Sobolev-type inequalities for a linear-plus-quadratic potential in two dimensions

(a) A particle in two dimensions has H = −∇² + V with V = 4r² + 2r (ħ²/2m = 1). E₀ is its lowest energy with angular momentum ℓ = 1. Bound E₀ from below by integrals over the classically allowed region.
(b) As in (a), with ℓ = 2.
(c) As in (a), with ℓ = 3.

Bounds are rounded outwards (lower ones down, upper ones up), and integrals are rounded up. Gaps and percentages come from the rounded numbers as printed.

(a) Writing ψ = re^(iθ)f(r) makes f a radial function in 4 dimensions, with ∇²f = f″ + 3f′/r and weight r³.

On the line, a well −v binds with energy at most κ², where κ^(2p − 1) = Cₚ∫vᵖ, C₁ = 1/2, C₂ = 3/16 and C₃ = 5/36 (Keller's sharp form of Sobolev's inequality). In the variable ln r, H ≥ μ says that the well r²(μ − V) binds with κ ≤ 1. V increases, so for μ = V(R) it is enough that Cₚ∫r^(2p − 1)(μ − V)ᵖ dr over (0, R) is at most 1.

With r = Rs, μ − V = a(1 − s²) + b(1 − s), where a = 4R² and b = 2R. Let Iₚ = ∫r^(2p − 1)(μ − V)ᵖ over (0, R).

I₁ = R²(a/4 + b/6) = R⁴ + R³/3. At R = 1.1, with each term rounded up, that is at most 1.465 + 0.444 = 1.909, within the allowed 2, so E₀ ≥ 4·1.1² + 2·1.1 = 176/25 = 7.04.

I₂ = R⁴(a²/24 + 11ab/210 + b²/60) = 2R⁸/3 + 44R⁷/105 + R⁶/15. At R = 1.22, with each term rounded up, that is at most 3.272 + 1.686 + 0.22 = 5.178, within the allowed 16/3, so E₀ ≥ 4·1.22² + 2·1.22 = 5246/625 = 8.3936.

I₃ = R⁶(a³/120 + 71a²b/4620 + ab²/105 + b³/504) = 8R¹²/15 + 568R¹¹/1155 + 16R¹⁰/105 + R⁹/63. At R = 1.15, with each term rounded up, that is at most 2.854 + 2.288 + 0.617 + 0.056 = 5.815, within the allowed 36/5, so E₀ ≥ 4·1.15² + 2·1.15 = 759/100 = 7.59.

Upper bound. The mean energy of any trial state is at least E₀. The state f = e^(−a²r²/2) has ⟨rⁿ⁺²⟩/⟨rⁿ⟩ = (n + 4)/(2a²) and ⟨r⟩ = 3√π/(4a), and kinetic energy 2a². So ⟨H⟩ = 2a² + 8/a² + 3√π/(2a), which has a minimum near a = 1.49, and a = 3/2 gives E₀ ≤ 9/2 + 32/9 + √π = 145/18 + √π < 9.8281.

So 8.3936 ≤ E₀ ≤ 9.8281, a gap of 15% of the height above the bottom of the well. Numerically (uncertified) E₀ ≈ 9.82671. On the same scale the lower bounds 7.0400, 8.3936 and 7.5900 miss it by 28%, 15% and 23%, and the upper by 0.014%.

(b) Writing ψ = r²e^(2iθ)f(r) makes f a radial function in 6 dimensions, with ∇²f = f″ + 5f′/r and weight r⁵.

In the variable ln r, H ≥ μ says that the well r²(μ − V) binds with κ ≤ 2. V increases, so for μ = V(R) it is enough that Cₚ∫r^(2p − 1)(μ − V)ᵖ dr over (0, R) is at most 2^(2p − 1).

With r = Rs, μ − V = a(1 − s²) + b(1 − s), where a = 4R² and b = 2R.

I₁ = R²(a/4 + b/6) = R⁴ + R³/3. At R = 1.3, with each term rounded up, that is at most 2.857 + 0.733 = 3.59, within the allowed 4, so E₀ ≥ 4·1.3² + 2·1.3 = 234/25 = 9.36.

I₂ = R⁴(a²/24 + 11ab/210 + b²/60) = 2R⁸/3 + 44R⁷/105 + R⁶/15. At R = 1.6, with each term rounded up, that is at most 28.64 + 11.25 + 1.12 = 41.01, within the allowed 128/3, so E₀ ≥ 4·1.6² + 2·1.6 = 336/25 = 13.44.

I₃ = R⁶(a³/120 + 71a²b/4620 + ab²/105 + b³/504) = 8R¹²/15 + 568R¹¹/1155 + 16R¹⁰/105 + R⁹/63. At R = 1.58, with each term rounded up, that is at most 129.1 + 75.4 + 14.8 + 1 = 220.3, within the allowed 1152/5, so E₀ ≥ 4·1.58² + 2·1.58 = 8216/625 > 13.145.

Upper bound. The state f = e^(−a²r²/2) has ⟨rⁿ⁺²⟩/⟨rⁿ⟩ = (n + 6)/(2a²) and ⟨r⟩ = 15√π/(16a), and kinetic energy 3a². So ⟨H⟩ = 3a² + 12/a² + 15√π/(8a), which has a minimum near a = 1.48, and a = 3/2 gives E₀ ≤ 27/4 + 16/3 + 5√π/4 = 145/12 + 5√π/4 < 14.299.

So 13.440 ≤ E₀ ≤ 14.299, a gap of 6.0% of the height above the bottom of the well. Numerically (uncertified) E₀ ≈ 14.2943. On the same scale the lower bounds 9.360, 13.440 and 13.145 miss it by 35%, 6.0% and 8.0%, and the upper by 0.033%.

(c) Writing ψ = r³e^(3iθ)f(r) makes f a radial function in 8 dimensions, with ∇²f = f″ + 7f′/r and weight r⁷.

In the variable ln r, H ≥ μ says that the well r²(μ − V) binds with κ ≤ 3. V increases, so for μ = V(R) it is enough that Cₚ∫r^(2p − 1)(μ − V)ᵖ dr over (0, R) is at most 3^(2p − 1).

With r = Rs, μ − V = a(1 − s²) + b(1 − s), where a = 4R² and b = 2R.

I₁ = R²(a/4 + b/6) = R⁴ + R³/3. At R = 1.45, with each term rounded up, that is at most 4.421 + 1.017 = 5.438, within the allowed 6, so E₀ ≥ 4·1.45² + 2·1.45 = 1131/100 = 11.31.

I₂ = R⁴(a²/24 + 11ab/210 + b²/60) = 2R⁸/3 + 44R⁷/105 + R⁶/15. At R = 1.88, with each term rounded up, that is at most 104.1 + 34.8 + 3 = 141.9, within the allowed 144, so E₀ ≥ 4·1.88² + 2·1.88 = 11186/625 = 17.8976.

I₃ = R⁶(a³/120 + 71a²b/4620 + ab²/105 + b³/504) = 8R¹²/15 + 568R¹¹/1155 + 16R¹⁰/105 + R⁹/63. At R = 1.89, with each term rounded up, that is at most 1109 + 541 + 89 + 5 = 1744, within the allowed 8748/5, so E₀ ≥ 4·1.89² + 2·1.89 = 45171/2500 = 18.0684.

Upper bound. The state f = e^(−a²r²/2) has ⟨rⁿ⁺²⟩/⟨rⁿ⟩ = (n + 8)/(2a²) and ⟨r⟩ = 35√π/(32a), and kinetic energy 4a². So ⟨H⟩ = 4a² + 16/a² + 35√π/(16a), which has a minimum near a = 1.47, and a = 22/15 gives E₀ ≤ 1936/225 + 900/121 + 525√π/352 < 18.6861.

So 18.0684 ≤ E₀ ≤ 18.6861, a gap of 3.3% of the height above the bottom of the well. Numerically (uncertified) E₀ ≈ 18.68461. On the same scale the lower bounds 11.3100, 17.8976 and 18.0684 miss it by 39%, 4.2% and 3.3%, and the upper by 0.0080%.